Weighted clusters for a compass–Heisenberg-type model on an eight-coordinated hexagonal net, K = (−1, −1), J = 0.3

Spins 1/2 with Pauli matrices σ = (X, Y, Z) sit on an infinite eight-coordinated hexagonal net. Its 3D cell has three sites (A1 to A3), and A2(−1,0,0) is A2 shifted by (−1,0,0) cells. Each cell's twelve bonds form two symmetry classes:
class 1, K₁ = −1: x-bonds A1–A2(−1,0,0), A1–A3(0,1,0), A2–A3(1,1,0); y-bonds A1–A2, A1–A3, A2–A3 (making sheets)
class 2, K₂ = −1: z-bonds A1–A2(0,1,1), A1–A2(0,1,−1), A1–A3(1,1,1), A1–A3(1,1,−1), A2–A3(1,0,1), A2–A3(1,0,−1) (making one-dimensional strands)
H = Σ K σᵞᵢσᵞⱼ + J Σ σᵢ·σⱼ counts each bond once, with J = 0.3. Here γ is the bond's own axis. Bound the ground-state energy per site, e.

Bounds are rounded outwards (lower ones down, upper ones up). Unless stated otherwise, gaps and percentages come from the printed numbers.

Let k₁, k₂ be the means of ⟨σᵞσᵞ⟩ over each class and c₁, c₂ those of ⟨σ·σ⟩ over each class. Then e = −2k₁ − 2k₂ + 0.6 c₁ + 0.6 c₂. A symmetry that permutes the bonds' axes permutes X, Y and Z with them, by a rotation that includes time reversal if the permutation is odd. One bond is diagonal in Bell states, with levels 0.1, 1.3, −0.7, −0.7. Term by term, e ≥ −4 × 0.7 = −2.8000.

Any state bounds e from above. These repeat a unit along the given cell vectors, perhaps with commuting or disjoint gates on top, so that interval arithmetic can evaluate them on the infinite lattice.
optimized unit | repeated by | e ≤
six unentangled spins | (1,2,0) (1,0,0) (0,0,1) | −1.6 + 10⁻⁶
six spins with 24 commuting gates exp(−iθSᶻSᶻ), one a bond, in local axes | (1,2,0) (1,0,0) (0,0,1) | −1.6742
one 12-site cluster | (1,2,−1) (1,0,0) (0,0,2) | −1.6401
one 12-site cluster joined by three 4-site gates | (1,2,−1) (1,0,0) (0,0,2) | −1.6732

For Anderson's cluster bound, spread one cell's total couplings, −6 for k₁, −6 for k₂, 1.8 for c₁ and 1.8 for c₂, over the matching terms in a cluster, to make an operator W. Averaged over its symmetry copies, ⟨W⟩ = 3e in the ground state, so e ≥ λ/3 for its lowest eigenvalue λ. The weights can be tuned, and other terms added with weights that cancel over equivalent places, since neither changes that average. These are five of 38 clusters tried with tuned weights, each the best trade-off of bound and simplicity in its size range, except IV, picked as a weaker contrast:
I, A1 with five of its eight neighbours: A1, A3(0,1,0), A2(−1,0,0), A3, A2(0,1,1), A2(0,1,−1)
II, A1 with six of its eight neighbours and one further site: A1, A3(0,1,0), A2(−1,0,0), A3, A2, A2(0,1,1), A2(0,1,−1), A3(1,1,0)
III, A1 with its eight neighbours and two further sites: A1, A3, A2(−1,0,0), A2, A3(0,1,0), A2(0,1,1), A2(0,1,−1), A3(1,1,1), A3(1,1,−1), A1(1,1,1), A1(1,1,−1)
IV, a class-2 square with seven of its 23 neighbours: A1, A2(0,1,1), A3(1,1,0), A2(0,1,−1), A2, A3(0,1,0), A1(1,1,0), A2(−1,0,0), A2(1,1,0), A3, A1(1,0,0)
V, a class-1 bond with nine of its 13 neighbours and one further site: A1, A2(−1,0,0), A3(0,1,0), A3, A2, A1(−1,0,0), A3(−1,0,0), A1(−1,−1,1), A1(−1,−1,−1), A2(0,1,1), A2(0,1,−1), A3(1,1,0)

The table has certified lower bounds on e, with the number of free weights in brackets. The gap is from a row's best bound to the best trial state's energy, relative to that energy's magnitude, 1.6742.
cluster | sites | bonds by class | equal weights | tuned weights | added pair terms | added four-site terms | gap | seconds
I | 6 | 4+2 | −2.1513 | −1.9094 (6) | −1.8990 (15) | none free | 13% | 0.3
II | 8 | 7+4 | −2.1106 | −1.8571 (14) | −1.8019 (43) | not run | 7.6% | 0.8
III | 11 | 10+4 | −2.0683 | −1.8284 (6) | −1.7437 (22) | not run | 4.2% | 3
IV | 11 | 12+4 | −2.0505 | −1.8416 (10) | −1.7850 (39) | not run | 6.6% | 6
V | 12 | 10+8 | −1.9900 | −1.8172 (24) | not run | not run | 8.5% | 4
On III, tuned weights close 61% of the gap from −2.0683 and added pair terms 21%.

Number the sites of III from 1 to 11. Each row's terms share its weight evenly.
for | terms | equal weight | mean in a ground state of that W | tuned weight
k₁ | 1–2, 1–3 | −1.2 | 0.197 | −2.44
k₁ | 1–4, 1–5 | −1.2 | 0.197 | −2.44
k₁ | 2–4, 3–5 | −1.2 | 0.902 | −0.45
k₁ | 6–10, 7–11, 8–10, 9–11 | −2.4 | 0.221 | −0.67
k₂ | 1–6, 1–7, 1–8, 1–9 | −6 | 0.927 | −6
c₁ | 1–2, 1–3 | 0.36 | −0.180 | 0.62
c₁ | 1–4, 1–5 | 0.36 | −0.180 | 0.62
c₁ | 2–4, 3–5 | 0.36 | 1.000 | 0.54
c₁ | 6–10, 7–11, 8–10, 9–11 | 0.72 | −0.523 | 0.02
c₂ | 1–6, 1–7, 1–8, 1–9 | 1.8 | 0.883 | 1.8
Equal weights let k₁ be 0.197 on 1–4 but 0.902 on the equivalent 2–4. Tuning gives these two terms the weights −1.2 and −0.23, and both means become 0.272 in a mixture of the tuned W's lowest states. With these rounded weights, interval Cholesky factorization proves W ≥ −5.4854, so e ≥ −1.8285. The table's −1.8284 comes from a separate certificate, with the weights tuned to seven decimals.

That optimum still tells apart operators that the lattice makes equivalent. Added terms equalize the sets (a), (b) and (c) in turn, each the best of up to four tried, using six of the 16 further free weights.
set | added terms | mean just before its turn | weight
(a) | X₁X₂, Y₁Y₃ | 0.030 | 0
(a) | X₁X₄, Y₁Y₅ | 0.029 | −0.05
(a) | X₂X₄, Y₃Y₅ | −0.498 | −0.23
(a) | X₈X₁₀, X₉X₁₁, Y₆Y₁₀, Y₇Y₁₁ | 0.200 | 0.28
(b) | Z₂Z₃ | 0.040 | −0.64
(b) | Z₆Z₈, Z₇Z₉ | 0.874 | 0.64
(c) | X₁X₁₀, X₁X₁₁, Y₁Y₁₀, Y₁Y₁₁ | −0.137 | −0.09
(c) | X₄X₆, X₄X₇, Y₅Y₈, Y₅Y₉ | 0.052 | 0.29
(c) | X₅X₈, X₅X₉, Y₄Y₆, Y₄Y₇ | −0.084 | −0.2
The ten earlier weights are now −2.76, −2.15, −0.49, −0.6, −6, 0.61, 0.59, 0.52, 0.08, 1.8. With this rounding, W ≥ −5.2794, so e ≥ −1.7598, a gain of 0.0687. With unrounded weights, the three steps bring 67%, 23% and 10% of the gain. The table's −1.7437 comes from a separate certificate, with all 22 free weights tuned to seven decimals.

The best lower bound is the table's entry for III with added pair terms, whose certificate isn't printed. So −1.7437 ≤ e ≤ −1.6742, which is 0.0742 to 0.1437 below the unentangled state's −1.6.
uncertified mean | optimum of cluster III | best trial state | difference × coefficient in e
k₁ | 0.2247 | 0.1102 | 0.2290
k₂ | 0.8571 | 0.9502 | −0.1862
c₁ | −0.0921 | −0.2059 | −0.0683
c₂ | 0.7921 | 0.9502 | 0.0949
The last column adds up to 0.0694, which differs from cluster III's gap of 0.0695 owing to rounding.

Retuning cluster III, without added terms, at other values of J gives these bounds, beside its uncertified means:
J | e ≥ | k₁ | k₂ | c₁ | c₂
−0.3 | −3.3576 | 0.17 | 0.94 | 0.97 | 0.96
−0.1 | −2.5990 | 0.21 | 0.90 | 0.95 | 0.92
0.1 | −2.0899 | 0.24 | 0.87 | −0.12 | 0.81
0.5 | −1.6942 | 0.44 | 0.44 | 0.17 | −0.10
0.7 | −2.0856 | −0.12 | −0.14 | −0.62 | −1.25
1.1 | −3.6698 | −0.21 | −0.18 | −0.71 | −1.31
Used as a trial state at another J, the original ground state has energy e + (2c₁ + 2c₂)(J − 0.3), which can't be below that row's bound. Since e ≤ −1.6742, J = 0.5 gives 2c₁ + 2c₂ ≥ (−1.6942 + 1.6742)/0.2 ≥ −0.100 and J = 0.1 gives 2c₁ + 2c₂ ≤ (−2.0899 + 1.6742)/(−0.2) ≤ 2.079.